Glauber dynamics of a lattice gas on the breathing kagome lattice

Every site of the breathing kagome lattice (each site has 2 up-triangle bonds and 2 down-triangle bonds) has a particle (●) or none (○). A configuration's weight has a factor 3/2 per up-triangle bond with both ends occupied, 0 per down-triangle bond with both ends occupied and 1/4 per particle. At rate 1 each site is redrawn given the rest. Bound the generator's least nonzero decay rate Δ, for all large periodic systems whose sides are multiples of 6 cells.

All bounds and ranges are rounded outwards (lower limits down, upper ones up). The percentage width comes from the printed bounds.

Dobrushin's bound. A one-site difference between two coupled copies heals at rate 1. It spreads to a neighbour no faster than its influence, the total variation by which it changes that neighbour's law. So Δ ≥ 1 − Σ influence. Throughout, outside neighbours are treated as independent, even if shared or adjacent, which only adds cases. A site's law, as one neighbour (the partner) changes, with one row for each value of its odds:
other neighbours | odds ●:○ without the partner | P(●) if the partner is ●, ○ | influence
up-triangle bond:
up-triangle ●, down-triangle ●● | 0:1 | 0, 0 | 0
up-triangle ●, down-triangle ○○ | 3:8 | 9/25, 3/11 | 24/275
up-triangle ○, down-triangle ○○ | 1:4 | 3/11, 1/5 | 4/55
down-triangle bond:
up-triangle ●●, down-triangle ● | 0:1 | 0, 0 | 0
up-triangle ●●, down-triangle ○ | 9:16 | 0, 9/25 | 9/25
up-triangle ●○, down-triangle ○ | 3:8 | 0, 3/11 | 3/11
up-triangle ○○, down-triangle ○ | 1:4 | 0, 1/5 | 1/5
Here 1 − (2·24/275 + 2·0.36) gives Δ ≥ 29/275.

Pairs. Minus the generator is a sum H of projectors hₓ = 1 − (conditional average over site x), which commute unless adjacent, so H² ≥ H + Σ{h,h′} over bonds. Also {h,h′} ≥ −c(h + h′), with c the two sites' maximal correlation given the rest. The largest distinct values:
bond | their odds without each other | joint weights | c²
up-triangle | 3:8, 3:8 | [[27,48], [48,128]] | 1152²/(75·176·75·176) = 576/75625
down-triangle | 9:16, 9:16 | [[0,9], [9,16]] | 81²/(9·25·9·25) = 81/625
So the largest c on each bond equals the largest influence, and this gains nothing on Dobrushin.

The coefficient of h may depend on the other sites, which h leaves alone. An exact check shows {h,h′} + ah + a′h′ ≥ 0 with these a, listed by the site's odds without its partner, for partner ●, ○ (a dash where h vanishes):
down-triangle bond: 9:16 → –, 0.37; 3:8 → –, 0.28; 1:4 → –, 0.21
up-triangle bond: 3:8 → −0.03, 0.16; 1:4 → −0.04, 0.13
Over its bonds, a site's a add up to 2·0.37 − 2·0.03 = 0.68 amid up-triangle ●●, down-triangle ○○; 2·0.28 + 0.16 − 0.04 = 0.68 amid up-triangle ●○, down-triangle ○○; 2·0.21 + 2·0.13 = 0.68 amid up-triangle ○○, down-triangle ○○. The largest possible sum is 0.68, so Δ ≥ 0.32.

Clusters. A semidefinite program shares the products in H² among the bonds and the connected sets of k sites, so that each set's Σb{h,h′} + Σah is ≥ 0 for every boundary. Then Δ ≥ 1 − Σa, summed over the sets that contain a site.
k | shapes | boundary cases | Δ ≥ (each a constant) | Δ ≥ (each a depends on the neighbours) | unknowns in the latter | seconds
2 | 2 | 14 | 0.105 | 0.345 | 7 | 0.02
3 | 3 | 62 | 0.486 | 0.605 | 29 | 0.07
4 | 4 | 194 | 0.521 | 0.645 | 59 | 0.3
5 | 6 | 686 | 0.566 | 0.655 | 127 | 3
Without the positive products of non-neighbours, k = 5 gives 0.619.

Upper bound. Δ ≤ ⟨H²⟩/⟨H⟩ for any test function. Take Σεₓuₓ, with u = 1, 0 on ●, ○ and ε having phases in multiples of π/3 whose differences have mean cosine 1 on up-triangle bonds and −1/2 on down-triangle bonds (averaging over the pattern's symmetric images gives every such bond that mean). With dₓ = hₓuₓ, the ratio is 1 + 2Σ_bonds Re(ε*ε′)⟨dd′⟩/Σ_sites |ε|²⟨d²⟩. Each average lies between its extremes over all boundary conditions of a surrounding patch:
patch | ⟨d²⟩ | ⟨dd′⟩ up-triangle | ⟨dd′⟩ down-triangle | Δ ≤
7 sites (0.02 s) | 0.086 to 0.127 | −0.00712 to −0.00343 | 0.0193 to 0.029 | 0.795
10 sites (0.02 s) | 0.095 to 0.125 | −0.0069 to −0.00391 | 0.02 to 0.0285 | 0.778
14 sites (0.04 s) | 0.114 to 0.125 | −0.0069 to −0.005 | 0.0229 to 0.0275 | 0.737
20 sites (0.7 s) | 0.116 to 0.123 | −0.00678 to −0.00607 | 0.0254 to 0.0271 | 0.695
Per cell, the last is 1 + (−6·0.00607 − 3·0.0254)/(3·0.123). So 0.655 ≤ Δ ≤ 0.695, a width of 5.8% of the upper bound.